Bound states of a waveguide dead end with one lead

A B · · ·
C D · E →
F G H I ·

The lettered columns are 2, 2, 2 and 3 wide, and the rows, from the top, 3, 2 and 3 high. The arrow continues its row or column to infinity. With hard walls, bound the eigenvalues λₙ of −∇² below the continuum.

Bounds are rounded outwards (lower ones down, upper ones up). Gaps and binding energies come from the printed numbers.

The lead is 2 wide, so the continuum's edge is π²/4 = 2.467401. Cutting off the lead and separating these pieces, with Neumann conditions on all sides that aren't entirely wall, can only lower any level that lies below the edge:

piece | size | hard on | levels/π²
ABCD | 4×5 | left, right, top | (1/4)² + (1/10)² = 29/400; (1/4)² + (3/10)² = 61/400; too high: (1/2)² + (1/10)² = 13/50
E | 3×2 | left, top | (1/6)² + (1/4)² = 13/144; too high: (1/2)² + (1/4)² = 5/16
FGHI | 9×3 | left, right, bottom | (1/9)² + (1/6)² = 13/324; (2/9)² + (1/6)² = 25/324; (1/3)² + (1/6)² = 5/36; (4/9)² + (1/6)² = 73/324; too high: (1/9)² + (1/2)² = 85/324

With seven values below 1/4, at most seven levels lie there. Hard walls around ABCD (4×5, with 41/400 and 89/400) and FGHI (9×3, with 10/81, 13/81 and 2/9) prove at least five.

Cut each lead off. A hard wall at the cut raises the levels. A Robin wall with the coefficient κ = √(t − ε), where t is that lead's threshold, can only lower any level that lies below the energy ε. With ε at the edge, finite elements (Lehmann–Goerisch from below, Ritz from above) bracket the count:

lead kept, in widths | Robin levels ≥ | hard levels ≤ | count | time
0 | 0.7153, 1.014, 1.145, 1.593, 1.934, 2.176, 2.616 | 0.7155, 1.047, 1.179, 1.680, 2.029, 2.355, 2.678 | 6 | 0.5 s
1/2 | 0.7154, 1.034, 1.161, 1.637, 1.973, 2.204, 2.610 | 0.7155, 1.037, 1.165, 1.650, 1.996, 2.257, 2.641 | 6 | 0.4 s
3/2 | 0.7154, 1.035, 1.163, 1.643, 1.983, 2.220, 2.586 | 0.7155, 1.036, 1.164, 1.644, 1.985, 2.228, 2.623 | 6 | 0.4 s

Putting ε at each level gives the lower bounds below, and trial tails that decay at the rate κ give the upper ones. Binding is the edge minus the upper bound.

n | κ | lower | upper | binding/edge | gap/binding
1 | 1.323 | 0.715419 | 0.715422 | 71.0% | 0.00017%
2 | 1.196 | 1.03523 | 1.03526 | 58.0% | 0.0021%
3 | 1.141 | 1.16322 | 1.16323 | 52.9% | 0.00077%
4 | 0.9074 | 1.64380 | 1.64382 | 33.4% | 0.0024%
5 | 0.6951 | 1.98401 | 1.98403 | 19.6% | 0.0041%
6 | 0.493 | 2.22425 | 2.22427 | 9.85% | 0.0082%

So exactly six levels lie below the edge. The maps give the trial probabilities in percent (uncertified), with the sign of ψ, or ± where both signs matter.

n = 1, with under 1% in the lead:
 8  9  ·  ·
19 21  · <1
15 24  3  1

n = 2, with under 1% in the lead:
 −8  −8   ·   ·
 −4  −3   ·  +8
 +1  +9 +21 +38

n = 3, with under 1% in the lead:
+15 +15   ·   ·
 ±3  ±3   ·  +8
−10 −17  ±3 +26

n = 4, with 1% in the lead:
 +7  +7   ·   ·
 −7  −3   · −15
 −7 ±12 +31 ±10

n = 5, with 2% in the lead:
+11 +12   ·   ·
−12 −11   · +14
 +9 +13  −7  ±9

n = 6, with 7% in the lead:
 +3  ±2   ·   ·
 ±1  −8   · −21
+22 ±10  ±7 +19